# Completing a square for each off-diagonal term: one empty orbital and four lone pairs of cyclobutanone with its O–C2 bond stretched to 2.50 Å

Cyclobutanone (C₄H₆O, SMILES O=C1CCC1, with its heavy atoms numbered from the left), with its O–C2 bond stretched from 1.20 to 2.50 Å. Its heavy atoms lie in the yz plane. We keep 8 electrons in 5 localized RHF/6-31G* orbitals, and freeze the other 30. Filled in the mean field: 1 = s(O), 2 = px(O), 3 = py(O), 4 = sp(C2). Empty: 5 = pz(O).

H = Σ h_pq E_pq + ½ Σ (pq|rs) (E_pq E_rs − δ_qr E_ps), where E_pq = a†_p↑ a_q↑ + a†_p↓ a_q↓. It is defined by these rounded integrals, in units of 10 millihartree, with h_pq = h_qp and (pq|rs) = (qp|rs) = (rs|pq). Any others are zero.
h11 = −525, h22 = −458, h33 = −458, h44 = −275, h55 = −447, h14 = −6, h15 = −9, h45 = −51
(11|11) = 79, (11|22) = 76, (11|33) = 76, (11|44) = 28, (11|55) = 73, (22|22) = 79, (22|33) = 71, (22|44) = 28, (22|55) = 69, (33|33) = 79, (33|44) = 28, (33|55) = 69, (44|44) = 61, (44|55) = 33, (55|55) = 74
(12|12) = 16, (13|13) = 16, (14|14) = 1, (15|15) = 14, (23|23) = 4, (25|25) = 4, (35|35) = 4, (45|45) = 6
(11|15) = −1, (11|45) = 12, (22|45) = 11, (33|45) = 11, (44|15) = 4, (44|45) = −9, (55|15) = 1, (55|45) = 10
(14|15) = 3, (24|25) = 1, (34|35) = 1

Proved bounds are rounded outwards, the gaps between them come from the printed numbers, and a number after “at most” is rounded up. Means, estimates and other approximate numbers below are rounded one at a time, so a list of them can miss its exact total in the last digit, and one that shows as zero may just be small. The bounds and gains that are used to compare choices come from unrounded coefficients, so a proof with rounded ones can differ from them. Choices that are combined are tuned again together, so their gains do not simply add.

The aim is to bound the lowest energy E with five up and three down electrons from below, by using the Cauchy–Schwarz inequality to trade every term that moves electrons for terms that only count them.

## A trial state

H is small enough to diagonalize numerically, so we use the ground state and its energy to choose a short trial state, allowing up to nine configurations and 30 determinants in all. For an upper bound, mix these configurations, where |22↑2↑⟩ means a†_1↑ a†_1↓ a†_2↑ a†_2↓ a†_3↑ a†_4↑ a†_4↓ a†_5↑ acting on the vacuum, and so on:
φ1 = |22↑2↑⟩
φ2 = |22↑↑2⟩
The determinant |22↑2↑⟩ has the energy −2·525 − 2·458 − 458 − 2·275 − 447 + 79 + 79 + 61 + 4·76 + 2·76 + 4·28 + 2·73 + 2·71 + 4·28 + 2·69 + 2·28 + 69 + 2·33 − 2·16 − 16 − 2·1 − 14 − 4 − 4 − 4 − 6 = −1987. By the Slater–Condon rules, the lower triangle of ⟨φi|H + 1987|φj⟩ is
φ1: 0
φ2: −3, 37
Take ψ = 50 φ1 + 4 φ2. Then ⟨ψ|H + 1987|ψ⟩ = −608 and ⟨ψ|ψ⟩ = 2516, so E ≤ −1987 − 608/2516 ≤ −1987.24.

## The terms to pay for

Write a1 = a_1↑ and b1 = a_1↓, x1 = a1†a1 and y1 = b1†b1 for their occupations, x1′ = 1 − x1, and so on. Let D be the part of H that is diagonal in these occupations. Measured from −1987, D has the values
|22↑2↑⟩ 0, |2↑22↑⟩ 0, |2↑↑22⟩ 4, |222↑↑⟩ 34, |22↑↑2⟩ 37, |2↑2↑2⟩ 37, |↑222↑⟩ 66, |↑2↑22⟩ 69, |↑↑222⟩ 69, |↑22↑2⟩ 108

The amplitude of a single hop can depend on the other occupations. Wherever the hop can act, we can rewrite it by using x + x′ = 1 and the fixed numbers of electrons: the x′ add up to 0 and the y′ add up to 2. We choose the form whose pieces will be cheapest, which usually means factors that are rarely 1 in ψ:
b4†b1: −6 becomes −6 y2′ − 6 y3′ − 6 y5′
b5†b1: −9 − x1 + 4 x4 + 4 y4 + x5 becomes −y2′ − y3′ − 5 y4′
b5†b4: −51 + 12 x1 + 9 y1 + 11 x2 + 10 y2 + 11 x3 + 10 y3 − 9 x4 + 10 x5 becomes 4 y1′ + 3 y2′ + 3 y3′

The rest of H is then Σ t (X + X†), with these terms.

| term | X | t | 2t ⟨X⟩ in ψ |
| --- | --- | --- | --- |
| 1 | y2′b4†b1 | −6 | 0.00 |
| 2 | y3′b4†b1 | −6 | 0.00 |
| 3 | y5′b4†b1 | −6 | 0.00 |
| 4 | y2′b5†b1 | −1 | 0.00 |
| 5 | y3′b5†b1 | −1 | 0.00 |
| 6 | y4′b5†b1 | −5 | 0.00 |
| 7 | y1′b5†b4 | 4 | 0.00 |
| 8 | y2′b5†b4 | 3 | 0.00 |
| 9 | y3′b5†b4 | 3 | −0.48 |

## Choosing how to factor each term

If X = ±A†B, and α and β are positive with αβ ≥ t², then
α A†A + β B†B + t (X + X†) = (αA ± tB)†(αA ± tB)/α + (β − t²/α) B†B ≥ 0.
So the term can be traded for −α A†A − β B†B, which is diagonal. In a state where these two have the means p and q, the best ratio is α/β = q/p, and the trade costs 2|t| √(pq). We want the factoring with the smallest pq, among those with at most two fermion operators in each factor. To estimate p and q, use ψ, adding 0.001 to the probability of every determinant, without normalizing again, so that none is free.

Term 2, y3′b4†b1:
(b3†b4)†(b3†b1): ⟨y3′y4⟩ ≈ 0.997 and ⟨y1y3′⟩ ≈ 1.003, which costs about 12.00
(b1†b3†)†(b3†b4†): ⟨y1′y3′⟩ ≈ 0.001 and ⟨y3′y4′⟩ ≈ 0.007, which costs about 0.03
(y3′)†(b4†b1): ⟨y3′⟩ ≈ 1.00400 and ⟨y1y4′⟩ ≈ 0.00936, which costs about 1.16
(b1†b4)†(y3′): ⟨y1′y4⟩ ≈ 0.003 and ⟨y3′⟩ ≈ 1.004, which costs about 0.66
Take (b1†b3†)†(b3†b4†).

Term 9, y3′b5†b4:
(b3†b5)†(b3†b4): ⟨y3′y5⟩ ≈ 0.0094 and ⟨y3′y4⟩ ≈ 0.9966, which costs about 0.58
−(b3†b4†)†(b3†b5†): ⟨y3′y4′⟩ ≈ 0.0074 and ⟨y3′y5′⟩ ≈ 0.9946, which costs about 0.51
(y3′)†(b5†b4): ⟨y3′⟩ ≈ 1.004 and ⟨y4y5′⟩ ≈ 0.997, which costs about 6.00
(b4†b5)†(y3′): ⟨y4′y5⟩ ≈ 0.0094 and ⟨y3′⟩ ≈ 1.0040, which costs about 0.58
Take −(b3†b4†)†(b3†b5†).

## Balancing the squares

Factor the other terms by the same rule. The bound will be the lowest value of what is left of D, so no determinant may be lowered too far. Each proof is tuned with a small margin for rounding and a slight preference for small α and β, which can lower its bound a little. With the ratios that suit ψ, |2↑22↑⟩ would be left at about −4.0. Shifting the ratios numerically, to make the lowest value as high as possible, gives these.

| term | t | X | α A†A | β B†B | slack in ψ |
| --- | --- | --- | --- | --- | --- |
| 1 | −6 | (b1†b2†)†(b2†b4†) | 23.1 y1′y2′ | 1.56 y2′y4′ | 0.00 |
| 2 | −6 | (b1†b3†)†(b3†b4†) | 23.1 y1′y3′ | 1.56 y3′y4′ | 0.01 |
| 3 | −6 | −(b1†b5†)†(b4†b5†) | 6 y1′y5′ | 6 y4′y5′ | 0.00 |
| 4 | −1 | (b1†b2†)†(b2†b5†) | 45 y1′y2′ | 0.03 y2′y5′ | 0.00 |
| 5 | −1 | (b1†b3†)†(b3†b5†) | 45 y1′y3′ | 0.03 y3′y5′ | 0.03 |
| 6 | −5 | (b1†b4†)†(b4†b5†) | 5 y1′y4′ | 5 y4′y5′ | 0.00 |
| 7 | 4 | −(b1†b4†)†(b1†b5†) | 4 y1′y4′ | 4 y1′y5′ | 0.00 |
| 8 | 3 | −(b2†b4†)†(b2†b5†) | 35 y2′y4′ | 0.26 y2′y5′ | 0.00 |
| 9 | 3 | −(b3†b4†)†(b3†b5†) | 35 y3′y4′ | 0.26 y3′y5′ | 0.00 |

What is left of D is
|22↑2↑⟩ −0.29, |2↑22↑⟩ −0.29, |2↑↑22⟩ 4, |222↑↑⟩ 23, |22↑↑2⟩ 0.44, |2↑2↑2⟩ 0.44, |↑222↑⟩ 56, |↑2↑22⟩ 0.9, |↑↑222⟩ 0.9, |↑22↑2⟩ 99
Its lowest value gives E ≥ −1987 − 0.29 = −1987.29. That is at most 0.05 below the upper bound. The slacks in the table account for 0.04, and determinants that are left above the lowest for 0.00. Rounding accounts for the remaining 0.01.

We also scan for better squares, and try three candidates, but none raises the bound by as much as 0.01 (computed, not proved).

## Result

So −1987.29 ≤ E ≤ −1987.24 is proved for this Hamiltonian. The window is 0.05 wide (about 0.50 millihartree), against the 0.24 by which the upper bound lies below the lowest determinant. Diagonalizing in floating point gives E ≈ −1987.27, which isn't part of the proof.

# The same method for some out-of-plane π and unpaired electrons of Co(CO)H

Co(CO)H, bent to 120°. It lies in the xy plane. Bond lengths in Å: C–O 1.15. We keep 4 electrons in 4 localized ROHF/def2-SVP orbitals of the triplet, and freeze the other 38. Filled in the mean field: 1 = πz(C–O). Half filled: 2 = dz²(Co), 3 = dx²−y²(Co). Empty: 4 = πz*(C–O).

H = Σ h_pq E_pq + ½ Σ (pq|rs) (E_pq E_rs − δ_qr E_ps), where E_pq = a†_p↑ a_q↑ + a†_p↓ a_q↓. It is defined by these rounded integrals, in units of 10 millihartree, with h_pq = h_qp and (pq|rs) = (qp|rs) = (rs|pq). Any others are zero.
h11 = −169, h22 = −170, h33 = −170, h44 = −130, h14 = 3, h23 = 1
(11|11) = 64, (11|22) = 20, (11|33) = 20, (11|44) = 51, (22|22) = 90, (22|33) = 83, (22|44) = 29, (33|33) = 91, (33|44) = 29, (44|44) = 55
(14|14) = 13, (23|23) = 4
(11|14) = −11, (22|14) = 4, (22|23) = −1, (33|14) = 4, (33|23) = −1, (44|14) = 2

The aim is to bound the lowest energy E with three up and one down electron from below, by using the Cauchy–Schwarz inequality to trade every term that moves electrons for terms that only count them.

## A trial state

H is small enough to diagonalize numerically, so we use the ground state and its energy to choose a short trial state, allowing up to nine configurations and 30 determinants in all. For an upper bound, mix these configurations, where |2↑↑0⟩ means a†_1↑ a†_1↓ a†_2↑ a†_3↑ acting on the vacuum, and so on:
φ1 = |2↑↑0⟩
φ2 = |0↑↑2⟩
φ3 = |↑↑↑↓⟩ − |↓↑↑↑⟩
The determinant |2↑↑0⟩ has the energy −2·169 − 170 − 170 + 64 + 2·20 + 2·20 + 83 − 4 = −455. By the Slater–Condon rules, the lower triangle of ⟨φi|H + 455|φj⟩ is
φ1: 0
φ2: 13, 105
φ3: 0, 26, 114
Take ψ = 100 φ1 − 13 φ2 + 3 φ3. Then ⟨ψ|H + 455|ψ⟩ = −17057 and ⟨ψ|ψ⟩ = 10187, so E ≤ −455 − 17057/10187 ≤ −456.67.

## The terms to pay for

Measured from −455, D has the values
|2↑↑0⟩ 0, |↑↓↑↑⟩ 35, |↑↑↓↑⟩ 35, |2↑0↑⟩ 39, |20↑↑⟩ 39, |↑20↑⟩ 42, |↑02↑⟩ 43, |↓↑↑↑⟩ 44, |↑↑↑↓⟩ 44, |↑↑02⟩ 78, |↑0↑2⟩ 78, |↑2↑0⟩ 88, |↑↑20⟩ 89, |0↑↑2⟩ 105, |02↑↑⟩ 154, |0↑2↑⟩ 155

The amplitude of a single hop can depend on the other occupations. Wherever the hop can act, we can rewrite it by using x + x′ = 1 and the fixed numbers of electrons: the x′ add up to 1 and the y add up to 1. We choose the form whose pieces will be cheapest, which usually means factors that are rarely 1 in ψ:
a3†a2: 1 − y2 − y3 becomes y1 + y4
b3†b2: 1 − x2 − x3 becomes −x1′ − x4′
a4†a1: 3 − 11 y1 + 4 x2 + 4 y2 + 4 x3 + 4 y3 + 2 y4 becomes 15 y2 + 15 y3 + 13 y4
b4†b1: 3 − 11 x1 + 4 x2 + 4 y2 + 4 x3 + 4 y3 + 2 x4 becomes 13 x1′ − 2 x2′ − 2 x3′

The rest of H is then Σ t (X + X†), with these terms.

| term | X | t | 2t ⟨X⟩ in ψ |
| --- | --- | --- | --- |
| 1 | a1†b4†b1a4 | 13 | 0.02 |
| 2 | a2†b3†b2a3 | 4 | 0.00 |
| 3 | a3†b3†b2a2 | 4 | 0.00 |
| 4 | a4†b4†b1a1 | 13 | −3.32 |
| 5 | y1a3†a2 | 1 | 0.00 |
| 6 | y4a3†a2 | 1 | 0.00 |
| 7 | x1′b3†b2 | −1 | 0.00 |
| 8 | x4′b3†b2 | −1 | 0.00 |
| 9 | y2a4†a1 | 15 | 0.00 |
| 10 | y3a4†a1 | 15 | 0.00 |
| 11 | y4a4†a1 | 13 | −0.10 |
| 12 | x1′b4†b1 | 13 | −0.10 |
| 13 | x2′b4†b1 | −2 | 0.00 |
| 14 | x3′b4†b1 | −2 | 0.00 |

## Choosing how to factor each term

Term 1, a1†b4†b1a4:
(b4a1)†(b1a4): ⟨x1y4⟩ ≈ 0.004 and ⟨x4y1⟩ ≈ 0.004, which costs about 0.10
−(b1†a1)†(b4†a4): ⟨x1y1′⟩ ≈ 0.010 and ⟨x4y4′⟩ ≈ 0.010, which costs about 0.26
(a4†a1)†(b4†b1): ⟨x1x4′⟩ ≈ 0.9865 and ⟨y1y4′⟩ ≈ 0.9865, which costs about 25.65
(b1†b4)†(a1†a4): ⟨y1′y4⟩ ≈ 0.0215 and ⟨x1′x4⟩ ≈ 0.0215, which costs about 0.56
−(a4†b4)†(a1†b1): ⟨x4′y4⟩ ≈ 0.002 and ⟨x1′y1⟩ ≈ 0.002, which costs about 0.05
(a4†b1†)†(a1†b4†): ⟨x4′y1′⟩ ≈ 0.004 and ⟨x1′y4′⟩ ≈ 0.004, which costs about 0.10
Take −(a4†b4)†(a1†b1).

Term 4, a4†b4†b1a1:
(b4a4)†(b1a1): ⟨x4y4⟩ ≈ 0.0196 and ⟨x1y1⟩ ≈ 0.9846, which costs about 3.61
−(b1†a4)†(b4†a1): ⟨x4y1′⟩ ≈ 0.0256 and ⟨x1y4′⟩ ≈ 0.9906, which costs about 4.14
(a1†a4)†(b4†b1): ⟨x1′x4⟩ ≈ 0.02147 and ⟨y1y4′⟩ ≈ 0.98653, which costs about 3.78
(b1†b4)†(a4†a1): ⟨y1′y4⟩ ≈ 0.02147 and ⟨x1x4′⟩ ≈ 0.98653, which costs about 3.78
−(a1†b4)†(a4†b1): ⟨x1′y4⟩ ≈ 0.0176 and ⟨x4′y1⟩ ≈ 0.9826, which costs about 3.42
(a1†b1†)†(a4†b4†): ⟨x1′y1′⟩ ≈ 0.0196 and ⟨x4′y4′⟩ ≈ 0.9846, which costs about 3.61
Take −(a1†b4)†(a4†b1).

Term 9, y2a4†a1:
(b2a4)†(b2a1): ⟨x4y2⟩ ≈ 0.003 and ⟨x1y2⟩ ≈ 0.003, which costs about 0.09
−(a1†b2)†(a4†b2): ⟨x1′y2⟩ ≈ 0.001 and ⟨x4′y2⟩ ≈ 0.001, which costs about 0.03
(y2)†(a4†a1): ⟨y2⟩ ≈ 0.004 and ⟨x1x4′⟩ ≈ 0.987, which costs about 1.88
(a1†a4)†(y2): ⟨x1′x4⟩ ≈ 0.0215 and ⟨y2⟩ ≈ 0.0040, which costs about 0.28
Take −(a1†b2)†(a4†b2).

Term 11, y4a4†a1:
(b4a4)†(b4a1): ⟨x4y4⟩ ≈ 0.020 and ⟨x1y4⟩ ≈ 0.004, which costs about 0.23
−(a1†b4)†(a4†b4): ⟨x1′y4⟩ ≈ 0.0176 and ⟨x4′y4⟩ ≈ 0.0019, which costs about 0.15
(y4)†(a4†a1): ⟨y4⟩ ≈ 0.02147 and ⟨x1x4′⟩ ≈ 0.98653, which costs about 3.78
(a1†a4)†(y4): ⟨x1′x4⟩ ≈ 0.0215 and ⟨y4⟩ ≈ 0.0215, which costs about 0.56
Take −(a1†b4)†(a4†b4).

## Balancing the squares

Factor the other terms by the same rule. With the ratios that suit ψ, |↓↑↑↑⟩ would be left at about −8.7. Shifting the ratios numerically, to make the lowest value as high as possible, gives these.

| term | t | X | α A†A | β B†B | slack in ψ |
| --- | --- | --- | --- | --- | --- |
| 1 | 13 | −(a4†b4)†(a1†b1) | 13 x4′y4 | 13 x1′y1 | 0.05 |
| 2 | 4 | −(a3†b3)†(a2†b2) | 4 x3′y3 | 4 x2′y2 | 0.00 |
| 3 | 4 | −(a2†b3)†(a3†b2) | 4 x2′y3 | 4 x3′y2 | 0.00 |
| 4 | 13 | −(a1†b4)†(a4†b1) | 96 x1′y4 | 1.77 x4′y1 | 0.01 |
| 5 | 1 | −(a2†b1)†(a3†b1) | x2′y1 | x3′y1 | 0.00 |
| 6 | 1 | −(a2†b4)†(a3†b4) | x2′y4 | x3′y4 | 0.00 |
| 7 | −1 | (a1†b3)†(a1†b2) | x1′y3 | x1′y2 | 0.00 |
| 8 | −1 | (a4†b3)†(a4†b2) | x4′y3 | x4′y2 | 0.00 |
| 9 | 15 | −(a1†b2)†(a4†b2) | 15 x1′y2 | 15 x4′y2 | 0.00 |
| 10 | 15 | −(a1†b3)†(a4†b3) | 15 x1′y3 | 15 x4′y3 | 0.00 |
| 11 | 13 | −(a1†b4)†(a4†b4) | 5.19 x1′y4 | 32.6 x4′y4 | 0.02 |
| 12 | 13 | (a1†b4)†(a1†b1) | 5.19 x1′y4 | 32.6 x1′y1 | 0.02 |
| 13 | −2 | (a2†b4)†(a2†b1) | 2 x2′y4 | 2 x2′y1 | 0.00 |
| 14 | −2 | (a3†b4)†(a3†b1) | 2 x3′y4 | 2 x3′y1 | 0.00 |

What is left of D is
|2↑↑0⟩ −1.77, |↑↓↑↑⟩ 31, |↑↑↓↑⟩ 31, |2↑0↑⟩ 36, |20↑↑⟩ 36, |↑20↑⟩ 38, |↑02↑⟩ 39, |↓↑↑↑⟩ −1.6, |↑↑↑↓⟩ −1.6, |↑↑02⟩ 75, |↑0↑2⟩ 75, |↑2↑0⟩ 72, |↑↑20⟩ 73, |0↑↑2⟩ −1.38, |02↑↑⟩ 138, |0↑2↑⟩ 139
Its lowest value gives E ≥ −455 − 1.77 = −456.77. That is at most 0.10 below the upper bound. The slacks in the table account for 0.10, and determinants that are left above the lowest for 0.01. Rounding accounts for the remaining −0.01.

## Looking for better squares

No ratios can do much better with these squares, because they can't rule out a mixture of determinants with about these probabilities, in which the terms lower the energy by as much as the squares allow:
|2↑↑0⟩ 0.977, |↓↑↑↑⟩ 0.0028, |↑↑↑↓⟩ 0.0028, |0↑↑2⟩ 0.018
These are rounded, and any under 0.000001 are left out, so they may not add up to exactly 1.

A new square can help only if it rules that mixture out.
- Another factoring can help only if its pq is smaller for the mixture.
- Putting 1 = a†a + aa† between A† and B, for any spin orbital, gives factors with one more fermion operator, which lower fewer determinants.
- A square of two products lets its term lower the energy, whatever its sign in ψ. If the term doesn't really lower the energy, add a third product that cancels the other two on ψ. Its cross terms change other terms' coefficients.

For each term, we scan all the other factorings, and all the ways to insert 1 just once in its present factoring, to find which cost least for the mixture. We also scan the terms' factors for a third product that cancels well. The candidates are the most promising few of each kind, judged by their costs and by the terms' signs in ψ.

With the best unrounded ratios, the squares so far give about −456.75. Here are the candidates that the scan picks, with costs from the unrounded probabilities, and each with the rise from that when all the ratios are balanced again (computed, not proved).
1. Factor some of term 1 as (b4a1)†(b1a4). Its cost for the mixture goes from 0.07 to 0.07. Rise: 0.00.
2. Square a4†b4 − a1†b1 − 0.46 a1†b4 for term 1. That term's full cost for the mixture is 0.07, and it contributes 0.02 in ψ. Rise: 0.08.
3. Factor some of term 2 as (b3a2)†(b2a3). Its cost for the mixture goes from 0.00 to 0.00. Rise: 0.00.
We add them in turn, largest rise first, and keep up to four that each gain more than 0.03 plus 6% of the gap to the upper bound, both alone and on top of those already kept. If together they close less than 15% of that gap, we keep none.
Take candidate 2, for a bound of about −456.67.

We scan again, and try two candidates, but none raises the bound by as much as 0.01 (computed, not proved).

## The improved proof

With |A|² = A†A, subtract
25.3|a4†b4 − a1†b1 − 0.46 a1†b4|², which takes 25.3 x4′y4 + 25.3 x1′y1 + 5.35348 x1′y4 from D
That leaves t = −12.3 for term 1, t = 1.362 for term 11 and t = 1.362 for term 12.

| term | t | X | α A†A | β B†B | slack in ψ |
| --- | --- | --- | --- | --- | --- |
| 1 | −12.3 | −(a4†b4)†(a1†b1) | 12.3 x4′y4 | 12.3 x1′y1 | 0.00 |
| 2 | 4 | −(a3†b3)†(a2†b2) | 4 x3′y3 | 4 x2′y2 | 0.00 |
| 3 | 4 | −(a2†b3)†(a3†b2) | 4 x2′y3 | 4 x3′y2 | 0.00 |
| 4 | 13 | −(a1†b4)†(a4†b1) | 100 x1′y4 | 1.69 x4′y1 | 0.00 |
| 5 | 1 | −(a2†b1)†(a3†b1) | x2′y1 | x3′y1 | 0.00 |
| 6 | 1 | −(a2†b4)†(a3†b4) | x2′y4 | x3′y4 | 0.00 |
| 7 | −1 | (a1†b3)†(a1†b2) | x1′y3 | x1′y2 | 0.00 |
| 8 | −1 | (a4†b3)†(a4†b2) | x4′y3 | x4′y2 | 0.00 |
| 9 | 15 | −(a1†b2)†(a4†b2) | 15 x1′y2 | 15 x4′y2 | 0.00 |
| 10 | 15 | −(a1†b3)†(a4†b3) | 15 x1′y3 | 15 x4′y3 | 0.00 |
| 11 | 1.362 | −(a1†b4)†(a4†b4) | 0.24 x1′y4 | 7.9 x4′y4 | 0.00 |
| 12 | 1.362 | (a1†b4)†(a1†b1) | 0.24 x1′y4 | 7.9 x1′y1 | 0.00 |
| 13 | −2 | (a2†b4)†(a2†b1) | 2 x2′y4 | 2 x2′y1 | 0.00 |
| 14 | −2 | (a3†b4)†(a3†b1) | 2 x3′y4 | 2 x3′y1 | 0.00 |

What is left of D is
|2↑↑0⟩ −1.69, |↑↓↑↑⟩ 31, |↑↑↓↑⟩ 31, |2↑0↑⟩ 36, |20↑↑⟩ 36, |↑20↑⟩ 38, |↑02↑⟩ 39, |↓↑↑↑⟩ −1.5, |↑↑↑↓⟩ −1.5, |↑↑02⟩ 75, |↑0↑2⟩ 75, |↑2↑0⟩ 72, |↑↑20⟩ 73, |0↑↑2⟩ −0.83348, |02↑↑⟩ 138, |0↑2↑⟩ 139
Its lowest value gives E ≥ −455 − 1.69 = −456.69. That is at most 0.02 below the upper bound. The slacks in the table account for 0.00, the squares of three products for 0.00, and determinants that are left above the lowest for 0.01. Rounding accounts for the remaining 0.01.

## Result

So −456.69 ≤ E ≤ −456.67 is proved for this Hamiltonian. The window is 0.02 wide (about 0.20 millihartree), against the 1.67 by which the upper bound lies below the lowest determinant. Diagonalizing in floating point gives E ≈ −456.67, which isn't part of the proof.

# The same method for 4 electrons in 4 orbitals of dihydroxycarbene

Dihydroxycarbene (CH₂O₂, SMILES O[C]O, with its heavy atoms numbered from the left). Bond lengths in Å: O3–H5 0.99. We keep 4 electrons in 4 localized RHF/6-31G* orbitals, and freeze the other 20. Filled in the mean field: 1 = σ(O3–H5), 2 = sp(C). Empty: 3 = p(C), 4 = σ*(O3–H5). Only the repulsion integrals that round to at least 30 millihartree in size are kept, and the mean field of the others is included in h.

H = Σ h_pq E_pq + ½ Σ (pq|rs) (E_pq E_rs − δ_qr E_ps), where E_pq = a†_p↑ a_q↑ + a†_p↓ a_q↓. It is defined by these rounded integrals, in units of 10 millihartree, with h_pq = h_qp and (pq|rs) = (qp|rs) = (rs|pq). Any others are zero.
h11 = −234, h22 = −165, h33 = −142, h44 = −125, h12 = 5, h14 = −17, h24 = 2
(11|11) = 82, (11|22) = 27, (11|33) = 34, (11|44) = 70, (22|22) = 65, (22|33) = 52, (22|44) = 26, (33|33) = 57, (33|44) = 31, (44|44) = 67
(14|14) = 18, (23|23) = 7
(11|14) = 9, (11|24) = −4, (22|14) = 4, (22|24) = 6, (33|14) = 6, (33|24) = 3, (44|24) = −4

The aim is to bound the lowest energy E with two up and two down electrons from below, by using the Cauchy–Schwarz inequality to trade every term that moves electrons for terms that only count them.

## A trial state

H is small enough to diagonalize numerically, so we use the ground state and its energy to choose a short trial state, allowing up to nine configurations and 30 determinants in all. For an upper bound, mix these configurations, where |2200⟩ means a†_1↑ a†_1↓ a†_2↑ a†_2↓ acting on the vacuum, and so on:
φ1 = |2200⟩
φ2 = |0202⟩
φ3 = |2020⟩
φ4 = |0022⟩
The determinant |2200⟩ has the energy −2·234 − 2·165 + 82 + 65 + 4·27 = −543. By the Slater–Condon rules, the lower triangle of ⟨φi|H + 543|φj⟩ is
φ1: 0
φ2: 18, 199
φ3: 7, 0, 66
φ4: 0, 7, 18, 257
Take ψ = 100 φ1 − 9 φ2 − 10 φ3 + φ4. Then ⟨ψ|H + 543|ψ⟩ = −23910 and ⟨ψ|ψ⟩ = 10182, so E ≤ −543 − 23910/10182 ≤ −545.34.

## The terms to pay for

The ground state can be taken even or odd under reversing all spins. Then a term and its mirror image have the same mean, so we add their coefficients, and we average over each determinant and its mirror image. Measured from −543, D has the values
|2200⟩ 0, |2↑↓0⟩ 24, |2020⟩ 66, |2↑0↓⟩ 69, |↑2↓0⟩ 87, |↑↓↓↑⟩ 92, |↑20↓⟩ 95, |↑↓20⟩ 109, |20↑↓⟩ 111, |↑↓↑↓⟩ 117, |↑↑↓↓⟩ 117, |↑02↓⟩ 157, |↑↓02⟩ 162, |02↑↓⟩ 191, |0202⟩ 199, |↑0↓2⟩ 202, |0↑2↓⟩ 211, |2002⟩ 218, |0↑↓2⟩ 219, |0220⟩ 245, |0022⟩ 257

The amplitude of a single hop can depend on the other occupations. Wherever the hop can act, we can rewrite it by using x + x′ = 1 and the fixed numbers of electrons: the x add up to 2 and the y add up to 2. We choose the form whose pieces will be cheapest, which usually means factors that are rarely 1 in ψ:
a2†a1: 10 becomes 10 x3′ + 10 x3
a4†a1: −34 + 18 y1 + 8 x2 + 8 y2 + 12 x3 + 12 y3 becomes −10 y1′ + 4 x2′ + 4 y3 − 8 y4
a4†a2: 4 − 8 x1 − 8 y1 + 12 y2 + 6 x3 + 6 y3 − 8 y4 becomes 14 x1′ − 20 y2′ + 14 y3

The rest of H is then Σ t (X + X†), with these terms.

| term | X | t | 2t ⟨X⟩ in ψ |
| --- | --- | --- | --- |
| 1 | a1†b4†b1a4 | 18 | 0.00 |
| 2 | a2†b3†b2a3 | 7 | 0.00 |
| 3 | a3†b3†b2a2 | 7 | −1.39 |
| 4 | a4†b4†b1a1 | 18 | −3.22 |
| 5 | x3a2†a1 | 10 | 0.00 |
| 6 | x3′a2†a1 | 10 | 0.00 |
| 7 | y1′a4†a1 | −10 | 0.00 |
| 8 | x2′a4†a1 | 4 | 0.00 |
| 9 | y3a4†a1 | 4 | 0.00 |
| 10 | y4a4†a1 | −8 | 0.00 |
| 11 | x1′a4†a2 | 14 | 0.00 |
| 12 | y2′a4†a2 | −20 | 0.00 |
| 13 | y3a4†a2 | 14 | 0.00 |

## Choosing how to factor each term

Term 1, a1†b4†b1a4:
(b4a1)†(b1a4): ⟨x1y4⟩ ≈ 0.009 and ⟨x4y1⟩ ≈ 0.009, which costs about 0.32
−(b1†a1)†(b4†a4): ⟨x1y1′⟩ ≈ 0.009 and ⟨x4y4′⟩ ≈ 0.009, which costs about 0.32
(a4†a1)†(b4†b1): ⟨x1x4′⟩ ≈ 1.004 and ⟨y1y4′⟩ ≈ 1.004, which costs about 36.14
(b1†b4)†(a1†a4): ⟨y1′y4⟩ ≈ 0.020 and ⟨x1′x4⟩ ≈ 0.020, which costs about 0.72
−(a4†b4)†(a1†b1): ⟨x4′y4⟩ ≈ 0.009 and ⟨x1′y1⟩ ≈ 0.009, which costs about 0.32
(a4†b1†)†(a1†b4†): ⟨x4′y1′⟩ ≈ 0.009 and ⟨x1′y4′⟩ ≈ 0.009, which costs about 0.32
Take (b4a1)†(b1a4).

Term 3, a3†b3†b2a2:
(b3a3)†(b2a2): ⟨x3y3⟩ ≈ 0.0189 and ⟨x2y2⟩ ≈ 0.9991, which costs about 1.92
−(b2†a3)†(b3†a2): ⟨x3y2′⟩ ≈ 0.0189 and ⟨x2y3′⟩ ≈ 0.9991, which costs about 1.92
(a2†a3)†(b3†b2): ⟨x2′x3⟩ ≈ 0.0219 and ⟨y2y3′⟩ ≈ 1.0021, which costs about 2.07
(b2†b3)†(a3†a2): ⟨y2′y3⟩ ≈ 0.0219 and ⟨x2x3′⟩ ≈ 1.0021, which costs about 2.07
−(a2†b3)†(a3†b2): ⟨x2′y3⟩ ≈ 0.0189 and ⟨x3′y2⟩ ≈ 0.9991, which costs about 1.92
(a2†b2†)†(a3†b3†): ⟨x2′y2′⟩ ≈ 0.0189 and ⟨x3′y3′⟩ ≈ 0.9991, which costs about 1.92
Take (b3a3)†(b2a2).

Term 4, a4†b4†b1a1:
(b4a4)†(b1a1): ⟨x4y4⟩ ≈ 0.017 and ⟨x1y1⟩ ≈ 1.001, which costs about 4.70
−(b1†a4)†(b4†a1): ⟨x4y1′⟩ ≈ 0.017 and ⟨x1y4′⟩ ≈ 1.001, which costs about 4.70
(a1†a4)†(b4†b1): ⟨x1′x4⟩ ≈ 0.0201 and ⟨y1y4′⟩ ≈ 1.0039, which costs about 5.11
(b1†b4)†(a4†a1): ⟨y1′y4⟩ ≈ 0.0201 and ⟨x1x4′⟩ ≈ 1.0039, which costs about 5.11
−(a1†b4)†(a4†b1): ⟨x1′y4⟩ ≈ 0.017 and ⟨x4′y1⟩ ≈ 1.001, which costs about 4.70
(a1†b1†)†(a4†b4†): ⟨x1′y1′⟩ ≈ 0.017 and ⟨x4′y4′⟩ ≈ 1.001, which costs about 4.70
Take (b4a4)†(b1a1).

Term 12, y2′a4†a2:
(b2†a4)†(b2†a2): ⟨x4y2′⟩ ≈ 0.009 and ⟨x2y2′⟩ ≈ 0.009, which costs about 0.36
−(a2†b2†)†(a4†b2†): ⟨x2′y2′⟩ ≈ 0.0189 and ⟨x4′y2′⟩ ≈ 0.0188, which costs about 0.75
(y2′)†(a4†a2): ⟨y2′⟩ ≈ 0.0279 and ⟨x2x4′⟩ ≈ 0.9941, which costs about 6.66
(a2†a4)†(y2′): ⟨x2′x4⟩ ≈ 0.01210 and ⟨y2′⟩ ≈ 0.02792, which costs about 0.74
Take (b2†a4)†(b2†a2).

Term 13, y3a4†a2:
(b3a4)†(b3a2): ⟨x4y3⟩ ≈ 0.009 and ⟨x2y3⟩ ≈ 0.009, which costs about 0.25
−(a2†b3)†(a4†b3): ⟨x2′y3⟩ ≈ 0.019 and ⟨x4′y3⟩ ≈ 0.019, which costs about 0.53
(y3)†(a4†a2): ⟨y3⟩ ≈ 0.0279 and ⟨x2x4′⟩ ≈ 0.9941, which costs about 4.66
(a2†a4)†(y3): ⟨x2′x4⟩ ≈ 0.012 and ⟨y3⟩ ≈ 0.028, which costs about 0.51
Take (b3a4)†(b3a2).

## Balancing the squares

Factor the other terms by the same rule. With the ratios that suit ψ, |↑↓02⟩ would be left at about −46.6. Shifting the ratios numerically, to make the lowest value as high as possible, gives these.

| term | t | X | α A†A | β B†B | slack in ψ |
| --- | --- | --- | --- | --- | --- |
| 1 | 18 | (b4a1)†(b1a4) | 18 x1y4 | 18 x4y1 | 0.00 |
| 2 | 7 | (b3a2)†(b2a3) | 7 x2y3 | 7 x3y2 | 0.00 |
| 3 | 7 | (b3a3)†(b2a2) | 61 x3y3 | 0.81 x2y2 | 0.02 |
| 4 | 18 | (b4a4)†(b1a1) | 96.3 x4y4 | 3.37 x1y1 | 0.90 |
| 5 | 10 | (a3a2)†(a3a1) | 31.9 x2x3 | 3.14 x1x3 | 0.03 |
| 6 | 10 | −(a1†a3†)†(a2†a3†) | 10 x1′x3′ | 10 x2′x3′ | 0.08 |
| 7 | −10 | (b1†a4)†(b1†a1) | 10.1 x4y1′ | 9.91 x1y1′ | 0.08 |
| 8 | 4 | (a1†a2†)†(a2†a4†) | 15.5 x1′x2′ | 1.04 x2′x4′ | 0.01 |
| 9 | 4 | (b3a4)†(b3a1) | 15.5 x4y3 | 1.04 x1y3 | 0.01 |
| 10 | −8 | (b4a4)†(b4a1) | 5.62 x4y4 | 11.4 x1y4 | 0.05 |
| 11 | 14 | −(a1†a2†)†(a1†a4†) | 17 x1′x2′ | 11.53 x1′x4′ | 0.00 |
| 12 | −20 | (b2†a4)†(b2†a2) | 20.3 x4y2′ | 19.71 x2y2′ | 0.00 |
| 13 | 14 | (b3a4)†(b3a2) | 18.5 x4y3 | 10.6 x2y3 | 0.00 |

What is left of D is
|2200⟩ −4.18, |2↑↓0⟩ −4.135, |2020⟩ −3.59, |2↑0↓⟩ 27.075, |↑2↓0⟩ 46.7, |↑↓↓↑⟩ 27.905, |↑20↓⟩ 60.535, |↑↓20⟩ −3.435, |20↑↓⟩ 49.17, |↑↓↑↓⟩ 31.95, |↑↑↓↓⟩ 49.42, |↑02↓⟩ 21.335, |↑↓02⟩ −3.63, |02↑↓⟩ 129.125, |0202⟩ 76.17, |↑0↓2⟩ 7.305, |0↑2↓⟩ 67.83, |2002⟩ 35.01, |0↑↓2⟩ 36.425, |0220⟩ 115.16, |0022⟩ −2.82
Its lowest value gives E ≥ −543 − 4.18 = −547.18. That is at most 1.84 below the upper bound. The slacks in the table account for 1.18, and determinants that are left above the lowest for 0.65. Rounding accounts for the remaining 0.01.

## Looking for better squares

No ratios can do much better with these squares, because they can't rule out a mixture of determinants with about these probabilities, each including its mirror image, in which the terms lower the energy by as much as the squares allow:
|2200⟩ 0.955, |2↑↓0⟩ 0.00031, |2020⟩ 0.0095, |↑↓20⟩ 0.0021, |↑↓02⟩ 0.033, |0022⟩ 0.00070
These are rounded, and any under 0.000001 are left out, so they may not add up to exactly 1.

With the best unrounded ratios, the squares so far give about −547.14. Here are the candidates that the scan picks, with costs from the unrounded probabilities, and each with the rise from that when all the ratios are balanced again (computed, not proved).
1. Factor some of term 1 as −(b1†a1)†(b4†a4). Its cost for the mixture goes from 0.59 to 0.00. Rise: 0.43.
2. Insert x2 + x2′ in term 1, for −(b4a2a1)†(b1a4a2) + (a2†b4a1)†(a2†b1a4). Its cost for the mixture goes from 0.59 to 0.00. Rise: 0.32.
3. Factor some of term 4 as (a1†b1†)†(a4†b4†). Its cost for the mixture goes from 6.46 to 0.94. Rise: 0.89.
4. Insert x1 + x1′ in term 4, for −(a1†b4a4)†(x1b1). Its cost for the mixture goes from 6.46 to 4.61. Rise: 0.89.
5. Insert x2 + x2′ in term 12, for −(a2†b2†a4)†(x2b2†). Its cost for the mixture goes from 0.69 to 0.14. Rise: 0.37.
Take candidate 4, for a bound of about −546.25.

What can't be ruled out now is a mixture of determinants with about these probabilities, each including its mirror image, in which the terms lower the energy by as much as the squares allow:
|2200⟩ 0.936, |2↑↓0⟩ 0.042, |↑↓20⟩ 0.0061, |↑↓02⟩ 0.00056, |0022⟩ 0.014
These are rounded, and any under 0.000001 are left out, so they may not add up to exactly 1.

With the best unrounded ratios, the squares so far give about −546.25. Here are the candidates that the scan picks, with costs from the unrounded probabilities, and each with the rise from that when all the ratios are balanced again (computed, not proved).
1. Factor some of term 2 as (a3†b2†)†(a2†b3†). Its cost for the mixture goes from 0.34 to 0.30. Rise: 0.03.
2. Factor some of term 3 as (a2†b2†)†(a3†b3†). Its cost for the mixture goes from 1.94 to 1.63. Rise: 0.11.
3. Insert x1 + x1′ in term 3, for (b3a3a1)†(b2a2a1) + (a1†b3a3)†(a1†b2a2). Its cost for the mixture goes from 1.94 to 0.75. Rise: 0.44.
4. Insert y4 + y4′ in term 12, for (b2†b4a4)†(b2†b4a2) + (b2†b4†a4)†(b2†b4†a2). Its cost for the mixture goes from 0.76 to 0.08. Rise: 0.33.
5. Insert y1 + y1′ in term 13, for (b3b1a4)†(b3b1a2) + (b1†b3a4)†(b1†b3a2). Its cost for the mixture goes from 0.52 to 0.00. Rise: 0.29.
Take candidate 3, for a bound of about −545.81.

We allow only two rounds, so we stop here.

## The improved proof

| term | t | X | α A†A | β B†B | slack in ψ |
| --- | --- | --- | --- | --- | --- |
| 1 | 18 | (b4a1)†(b1a4) | 18 x1y4 | 18 x4y1 | 0.00 |
| 2 | 7 | (b3a2)†(b2a3) | 7 x2y3 | 7 x3y2 | 0.00 |
| 3 | 7 | (b3a3a1)†(b2a2a1) | 59.6 x1x3y3 | 0.83 x1x2y2 | 0.03 |
| 3 | 7 | (a1†b3a3)†(a1†b2a2) | 2.63 x1′x3y3 | 18.7 x1′x2y2 | 0.14 |
| 4 | 18 | −(a1†b4a4)†(x1b1) | 162 x1′x4y4 | 2 x1y1 | 0.07 |
| 5 | 10 | (a3a2)†(a3a1) | 46.1 x2x3 | 2.17 x1x3 | 0.02 |
| 6 | 10 | −(a1†a3†)†(a2†a3†) | 4.19 x1′x3′ | 23.9 x2′x3′ | 0.03 |
| 7 | −10 | (b1†a4)†(b1†a1) | 3.84 x4y1′ | 26.1 x1y1′ | 0.03 |
| 8 | 4 | (a1†a2†)†(a2†a4†) | 6.62 x1′x2′ | 2.42 x2′x4′ | 0.02 |
| 9 | 4 | (b3a4)†(b3a1) | 6.62 x4y3 | 2.42 x1y3 | 0.02 |
| 10 | −8 | (b4a4)†(b4a1) | 2.38 x4y4 | 27 x1y4 | 0.02 |
| 11 | 14 | −(a1†a2†)†(a1†a4†) | 5.04 x1′x2′ | 38.9 x1′x4′ | 0.00 |
| 12 | −20 | (b2†a4)†(b2†a2) | 23.6 x4y2′ | 16.95 x2y2′ | 0.00 |
| 13 | 14 | (b3a4)†(b3a2) | 16.9 x4y3 | 11.6 x2y3 | 0.00 |

What is left of D is
|2200⟩ −2.83, |2↑↓0⟩ −2.78, |2020⟩ −2.61, |2↑0↓⟩ 15.075, |↑2↓0⟩ 7.675, |↑↓↓↑⟩ 1.135, |↑20↓⟩ 38.59, |↑↓20⟩ −2.445, |20↑↓⟩ 38.485, |↑↓↑↓⟩ 23.225, |↑↑↓↓⟩ 44.135, |↑02↓⟩ 48.44, |↑↓02⟩ −2.17, |02↑↓⟩ 101.225, |0202⟩ 7.89, |↑0↓2⟩ 17.8, |0↑2↓⟩ 125.085, |2002⟩ 103.12, |0↑↓2⟩ −1.98, |0220⟩ 113.07, |0022⟩ 27.37
Its lowest value gives E ≥ −543 − 2.83 = −545.83. That is at most 0.49 below the upper bound. The slacks in the table account for 0.38, and determinants that are left above the lowest for 0.09. Rounding accounts for the remaining 0.02.

## Result

So −545.83 ≤ E ≤ −545.34 is proved for this Hamiltonian. The window is 0.49 wide (about 4.9 millihartree), against the 2.34 by which the upper bound lies below the lowest determinant. Diagonalizing in floating point gives E ≈ −545.37, which isn't part of the proof.